A ladder of bounds on the lowest ¹A₁, ³A₁ and ³B₂ levels of HeH₅⁵⁺ (centred pentagon, R = 2 bohr)

Two electrons move in the continuum around fixed nuclei: He, H(2), H(3), H(4) and H(5) go round a regular pentagon, at a distance R from H(1) at its centre, where R = 2. In atomic units Ĥ = h₁ + h₂ + 1/r₁₂, with h = −∇²/2 − 1/r_H(1) − 2/r_He − 1/r_H(2) − 1/r_H(3) − 1/r_H(4) − 1/r_H(5). Energies omit the nuclear repulsion, 4·1/2 + 2/2 + 3·1/2.3511 + 2·2/2.3511 + 3·1/3.8042 + 2·2/3.8042 ≈ 7.817. The point group is C2v, with H(1) at (0, 0, −0.29), He at (0, 0, 1.71), H(2) at (0, 1.90, 0.33) and H(3) at (0, 1.18, −1.90) and the others placed by symmetry. In each of the sectors ¹A₁ (totally symmetric), ³A₁ and ³B₂ (transforming like y), the levels are E₀ ≤ E₁ ≤ …, with each multiplet counted once. Enclose E₀.

Bounds are rounded outwards (lower ones and ρ down, upper ones up). Percentage gaps come from the printed numbers.

The simplest bound unites the centres. With the hydrogen-like g_A = −∇²/2 − 7/r_A, h = (1/7)g_H(1) + (2/7)g_He + (1/7)g_H(2) + (1/7)g_H(3) + (1/7)g_H(4) + (1/7)g_H(5), so dropping the repulsion and filling each g's shells gives at least −49 for singlets (1s²) and −30.625 for triplets (1s 2s). The states of h below −1.23 are counted by the eigenvalues above 1 of its Birman–Schwinger kernel. Expanding that in 1710 Sturmians, with a bound on the rest, shows that eigenvalue number 24 is at most 0.98, so there are only 23: 10×a₁ + 6×b₂ + 5×b₁ + 2×a₂. Gaussian orbitals |i⟩ approximate those, and b₁ + 4×a₁ + a₂ + 2×b₂ more allow for correlation. Bounds on their residuals prove h ≥ Σ eᵢ|i⟩⟨i| − 1.23(1 − P), where P projects on all 31. These are the main ones used below, with their radius about the centre of charge, their mean inverse distance from each kind of centre (which shows where they sit) and their e:

orbital | √⟨r²⟩ | ⟨1/r_H(1)⟩ | ⟨1/r_He⟩ | ⟨1/r_H(2)⟩ | ⟨1/r_H(3)⟩ | e
1a₁ | 1.72 | 0.62 | 1.79 | 0.46 | 0.29 | −3.956
2a₁ | 1.53 | 1.09 | 0.71 | 0.49 | 0.52 | −3.299
1b₂ | 1.98 | 0.58 | 0.46 | 0.70 | 0.42 | −2.826
3a₁ | 2.19 | 0.59 | 0.48 | 0.46 | 0.69 | −2.551
4a₁ | 2.3 | 0.74 | 0.42 | 0.67 | 0.40 | −2.355
2b₂ | 2.4 | 0.49 | 0.39 | 0.43 | 0.70 | −2.277
3b₂ | 2.7 | 0.41 | 0.55 | 0.48 | 0.40 | −1.761

¹A₁ has 14·15/2 (a₁⊗a₁) + 8·9/2 (b₂⊗b₂) + 6·7/2 (b₁⊗b₁) + 3·4/2 (a₂⊗a₂) = 168 configurations. ³A₁ has 14·13/2 (a₁⊗a₁) + 8·7/2 (b₂⊗b₂) + 6·5/2 (b₁⊗b₁) + 3·2/2 (a₂⊗a₂) = 137 configurations. ³B₂ has 14·8 (a₁⊗b₂) + 6·3 (b₁⊗a₂) = 130 configurations. Without repulsion a configuration has its bare energy, the sum of its e. A state with an electron outside P is only known to lie above −3.956 − 1.23 = −5.186, a ceiling on every bound from these orbitals. Bazley's projection restores part of the repulsion: by Cauchy–Schwarz, 1/r₁₂ is at least the operator that is (Q r₁₂ Q)⁻¹ on a set Q of configurations and 0 elsewhere, so that replacement lowers every level.

Alone in Q, a configuration is lifted by 1/⟨r₁₂⟩, which is less than its true ⟨1/r₁₂⟩, while the others stay at their bare energies. The lowest few are:

sector | configuration | bare | ⟨r₁₂⟩ | bare + 1/⟨r₁₂⟩ | ⟨1/r₁₂⟩
¹A₁ | (1a₁)² | −3.956 − 3.956 = −7.912 | 1.274 | −7.13 | 1.10
¹A₁ | 1a₁ 2a₁ | −3.956 − 3.299 = −7.255 | 2.016 | −6.76 | 0.732
¹A₁ | (2a₁)² | −3.299 − 3.299 = −6.598 | 1.936 | −6.08 | 0.704
¹A₁ | 1a₁ 3a₁ | −3.956 − 2.551 = −6.507 | 2.960 | −6.17 | 0.487
³A₁ | 1a₁ 2a₁ | −3.956 − 3.299 = −7.255 | 2.438 | −6.84 | 0.465
³A₁ | 1a₁ 3a₁ | −3.956 − 2.551 = −6.507 | 3.031 | −6.18 | 0.396
³A₁ | 1a₁ 4a₁ | −3.956 − 2.355 = −6.311 | 2.662 | −5.94 | 0.428
³A₁ | 2a₁ 3a₁ | −3.299 − 2.551 = −5.850 | 2.691 | −5.48 | 0.436
³B₂ | 1a₁ 1b₂ | −3.956 − 2.826 = −6.782 | 2.518 | −6.38 | 0.451
³B₂ | 1a₁ 2b₂ | −3.956 − 2.277 = −6.233 | 3.152 | −5.92 | 0.376
³B₂ | 2a₁ 1b₂ | −3.299 − 2.826 = −6.125 | 2.562 | −5.73 | 0.446
³B₂ | 1a₁ 3b₂ | −3.956 − 1.761 = −5.717 | 2.636 | −5.34 | 0.474

With Q made of all configurations of the lowest orbitals (53 s in all), each sector's first two levels are bounded as follows:

orbitals | size of Q in ¹A₁ | E₀ ≥ | E₁ ≥ | size of Q in ³A₁ | E₀ ≥ | E₁ ≥ | size of Q in ³B₂ | E₀ ≥ | E₁ ≥
1 | 1 | −7.255 | −7.128 | 0 | −7.255 | −6.507 | 0 | −6.782 | −6.233
2 | 3 | −7.136 | −6.654 | 1 | −6.845 | −6.507 | 0 | −6.782 | −6.233
3 | 4 | −7.134 | −6.653 | 1 | −6.845 | −6.507 | 2 | −6.385 | −6.233
4 | 7 | −7.131 | −6.637 | 3 | −6.835 | −6.311 | 3 | −6.385 | −6.233
6 | 12 | −7.124 | −6.634 | 6 | −6.831 | −6.157 | 4 | −6.381 | −6.233
9 | 21 | −7.113 | −6.628 | 12 | −6.828 | −6.155 | 10 | −6.375 | −5.899
13 | 38 | −7.109 | −6.621 | 25 | −6.824 | −6.141 | 23 | −6.371 | −5.891
23 | 94 | −7.105 | −6.615 | 71 | −6.822 | −6.137 | 70 | −6.364 | −5.885
27 | 126 | −7.093 | −6.602 | 99 | −6.819 | −6.133 | 90 | −6.363 | −5.885
31 | 168 | −7.085 | −6.589 | 137 | −6.817 | −6.130 | 130 | −6.360 | −5.882

For a normalized ψ of K symmetrized correlated Gaussians, λ = ⟨Ĥ⟩ is an upper bound and r = (Ĥ − λ)ψ is the residual. If λ < ρ ≤ E₁, then (Ĥ − E₀)(Ĥ − ρ) ≥ 0, which gives Temple's E₀ ≥ λ − ‖r‖²/(ρ − λ). Even with half its kinetic energy, h is certified to stay above −7.5. So with T the electrons' kinetic energy and any s > 0, Ĥ + c ≥ (T + s)/2 for c = 15 + s/2. Dividing the product by Ĥ + c discounts the residual's short wavelengths, and gives the weighted bound E₀ ≥ λ − μ(ρ + c)/(ρ − λ) for a certified μ ≥ 2⟨r|(T + s)⁻¹|r⟩. Both norms are rounded up far enough to cover the rounding of λ.

¹A₁ has ρ = −6.589, s = 5 and c = 17.5:

K | λ | ‖r‖² | μ | Temple's bound | weighted bound | seconds
4 | −6.951 | 4.15 | 0.105 | −18.5 | −10.116 | 0.4
8 | −7.014 | 3.31 | 0.0553 | −14.81 | −8.434 | 0.9
16 | −7.037 | 2.10 | 0.0190 | −11.73 | −7.500 | 1.9
32 | −7.046 | 1.17 | 0.00491 | −9.61 | −7.164 | 4.1
64 | −7.0481 | 0.517 | 0.000814 | −8.18 | −7.0675 | 11
128 | −7.04850 | 0.226 | 0.000108 | −7.541 | −7.05107 | 33
256 | −7.048546 | 0.106 | 1.59×10⁻⁵ | −7.280 | −7.048924 | 120

In the last row ρ − λ = 0.459546, so the weighted bound subtracts 1.59×10⁻⁵·10.911/0.459546 ≤ 0.000378.

³A₁ has ρ = −6.13, s = 5 and c = 17.5:

K | λ | ‖r‖² | μ | Temple's bound | weighted bound | seconds
4 | −6.741 | 3.75 | 0.0717 | −12.88 | −8.076 | 0.4
8 | −6.780 | 2.57 | 0.0393 | −10.74 | −7.468 | 0.7
16 | −6.800 | 1.96 | 0.0138 | −9.73 | −7.035 | 1.6
32 | −6.8068 | 0.995 | 0.00345 | −8.28 | −6.8648 | 3.2
64 | −6.80829 | 0.498 | 0.000556 | −7.543 | −6.81762 | 9.7
128 | −6.80852 | 0.205 | 8.35×10⁻⁵ | −7.111 | −6.80992 | 33
256 | −6.808562 | 0.0932 | 1.12×10⁻⁵ | −6.946 | −6.808750 | 130

In the last row ρ − λ = 0.678562, so the weighted bound subtracts 1.12×10⁻⁵·11.37/0.678562 ≤ 0.000188.

³B₂ has ρ = −5.882, s = 5 and c = 17.5:

K | λ | ‖r‖² | μ | Temple's bound | weighted bound | seconds
4 | −6.269 | 3.49 | 0.0753 | −15.29 | −8.530 | 0.3
8 | −6.314 | 2.81 | 0.0497 | −12.82 | −7.651 | 0.6
16 | −6.341 | 1.72 | 0.0162 | −10.09 | −6.752 | 1.4
32 | −6.349 | 0.864 | 0.00453 | −8.20 | −6.462 | 3.1
64 | −6.3516 | 0.442 | 0.000802 | −7.293 | −6.3715 | 9.6
128 | −6.35198 | 0.237 | 0.000129 | −6.857 | −6.35517 | 36
256 | −6.352040 | 0.0880 | 1.99×10⁻⁵ | −6.540 | −6.352532 | 120

In the last row ρ − λ = 0.470040, so the weighted bound subtracts 1.99×10⁻⁵·11.618/0.470040 ≤ 0.000492.

Here are the lower bounds together. In brackets is each one's gap to the best upper bound, relative to the ionization energy (the ion's ground energy, from a separate trial function, less this level's upper bound: −3.955 + 7.048 = 3.093 for ¹A₁, −3.955 + 6.808 = 2.853 for ³A₁, −3.955 + 6.352 = 2.397 for ³B₂).

method | ¹A₁ | ³A₁ | ³B₂
united centres | −49 (1356%) | −30.625 (835%) | −30.625 (1013%)
bare | −7.912 (28%) | −7.255 (16%) | −6.782 (18%)
Bazley, one configuration | −7.255 (6.7%) | −6.845 (1.3%) | −6.385 (1.4%)
Bazley, 31 orbitals | −7.085 (1.2%) | −6.817 (0.30%) | −6.360 (0.33%)
Temple | −7.280 (7.5%) | −6.946 (4.8%) | −6.540 (7.8%)
weighted | −7.048924 (0.012%) | −6.808750 (0.0066%) | −6.352532 (0.021%)
E₀ ∈ | [−7.048924, −7.048546] | [−6.808750, −6.808562] | [−6.352532, −6.352040]

³A₁ − ¹A₁ is in [0.239796, 0.240362], and the first row whose bound on ³A₁ proves that order is "Bazley, one configuration". ³B₂ − ¹A₁ is in [0.696014, 0.696884], and the first row whose bound on ³B₂ proves that order is "bare". Adding at least 7.817 for the centres puts ¹A₁ above 0.768, at least 3.615 above separated ground-state He + H⁺ + H⁺ + H⁺ + H⁺ + H⁺ (at most −(2 − 5/16)² ≤ −2.847, by a screened 1s² trial function). Adding at least 7.817 for the centres puts ³A₁ above 1.008, at least 3.508 above separated ground-state He⁺ + H + H⁺ + H⁺ + H⁺ + H⁺ (−2 − 1/2 = −2.5). The lowest triplet is ³A₁, as the same methods give ³B₂ ≥ −6.352532, ³B₁ ≥ −5.851 and ³A₂ ≥ −5.385. The last trial functions have these means, which are not bounds (Σ runs over the electrons, and equivalent centres are averaged):

state | kinetic energy | r₁₂ | 1/r₁₂ | Σ1/r_H(1) | Σ1/r_He | Σ1/r_H(2) | Σ1/r_H(3)
¹A₁ | 2.474 | 2.00 | 0.652 | 1.536 | 2.641 | 0.969 | 0.710
³A₁ | 2.824 | 2.66 | 0.422 | 1.613 | 2.435 | 0.928 | 0.857
³B₂ | 2.606 | 2.77 | 0.405 | 1.171 | 2.206 | 1.123 | 0.766